XY ring of six spins with a mode that reaches one spin

With Pauli matrices X, Y, Z, and no cut-off on the quanta, whose energy is the unit,
H = h + a†a + gV(a + a†), g = 1.5,
h = 0.5(X₁X₂ + Y₁Y₂ + X₁X₆ + Y₁Y₆ + X₂X₃ + Y₂Y₃ + X₃X₄ + Y₃Y₄ + X₄X₅ + Y₄Y₅ + X₅X₆ + Y₅Y₆),
V = Z₅.
Enclose the lowest energy E.

Bounds, which may include a small safety margin, are rounded outwards (lower ones down, upper ones up). Gaps come from the printed numbers.

h has the lowest level −4.000. With |A|² = A†A, dropping |a + gV|² leaves h − 2.25V² ≥ −6.250, where
V² = 1.
The bound ignores the commutators
C = [h, V] = −i(X₄Y₅ − Y₄X₅ − X₅Y₆ + Y₅X₆),
D = [V, C] = −2(X₄X₅ + Y₄Y₅ + X₅X₆ + Y₅Y₆),
C†C = 4 − 2(Z₄Z₅ − X₄X₆ − Y₄Y₆ + Z₅Z₆).

Eigenstates have ⟨[H, Va]⟩ = ⟨(C − V)a − gV²⟩ = 0. Adding cg times this and its adjoint turns the square into |a + g(1 − c)V − gcC|², and leaves h − g²[(1 + c²)V² − c(1 − c)D + c²C†C]. Its lowest level, a lower bound on E for any c, is at least −5.921 at c = 0.03, −5.736 at 0.05, −5.389 at 0.1, −5.565 at 0.15 and −6.275 at 0.2 (near the best of eleven values tried, 20 ms in all). For c = 0.1 the operator is
h − 2.2725V² + 0.2025D − 0.0225C†C = −2.3625 + 0.5(X₁X₂ + Y₁Y₂ + X₁X₆ + Y₁Y₆ + X₂X₃ + Y₂Y₃ + X₃X₄ + Y₃Y₄) + 0.095(X₄X₅ + Y₄Y₅ + X₅X₆ + Y₅Y₆) + 0.045(Z₄Z₅ − X₄X₆ − Y₄Y₆ + Z₅Z₆).

The adiabatic bound works with the coordinate q = (a + a†)/2 instead. The zero-point energy of an oscillator of frequency κ gives a†a ≥ (1 − κ²)q² − (1 − κ)/2, and what is left can be minimized at each q. The lowest level of h + 3qV is concave in q, so it lies above its chords, and its slope is at most 3 in size. At q = 0, ±0.25, …, ±1.75 it is at least −4.001, −4.207, −4.7, −5.319, −5.994, −6.695, −7.411, −8.137. With κ = 0.1 the worst piece is −3.115 − 2.864q + 0.99q² − 0.45, at q ≈ 1.446, so E ≥ −5.637. A finer and wider grid gives −5.636 at κ = 0.1, and a coherent state at q = 1.4375 gives E ≤ −5.164.

Ritz gives −4.548 with 1 quantum, −4.817 with 2, −5.109 with 4 and −5.2102 with 8. From below, E ≥ x if every 64×64 pivot Fₙ = h + n − x − (n + 1)g²VFₙ₊₁⁻¹V is positive, where a completed square shows Fₙ ≥ n/2 for large n. With that and Ritz at 26 quanta, E is in [−5.2117241, −5.2117240] (0.2 s). Relative to the shift from h's level (≈ 1.21) the gaps are 86% (square), 15% (commutator) and 35% (adiabatic).

uncertified means | h | D | C†C
lowest level at c = 0 | −4.00 | 5.33 | 7.56
at c = 0.1 | −3.96 | 4.97 | 7.10
Ritz state, with ⟨a†a⟩ ≈ 1.8 | −3.18 | 1.86 | 6.99

As g varies, with the lower bounds on the left:
g | square | commutator (c) | adiabatic (κ) | E | coherent state
0.375 | −4.141 | −4.069 (0.2) | −4.061 (0.88) | [−4.041, −4.040] | −3.999
0.75 | −4.563 | −4.278 (0.2) | −4.265 (0.55) | [−4.181, −4.180] | −3.999
1.125 | −5.266 | −4.634 (0.2) | −4.759 (0.25) | [−4.501, −4.500] | −4.318
1.5 | −6.250 | −5.389 (0.1) | −5.636 (0.1) | [−5.212, −5.211] | −5.164
2.25 | −9.063 | −7.938 (0.05) | −8.364 (0.05) | [−7.881, −7.880] | −7.875
3 | −13.000 | −11.851 (0.03) | −12.276 (0.05) | [−11.780, −11.779] | −11.778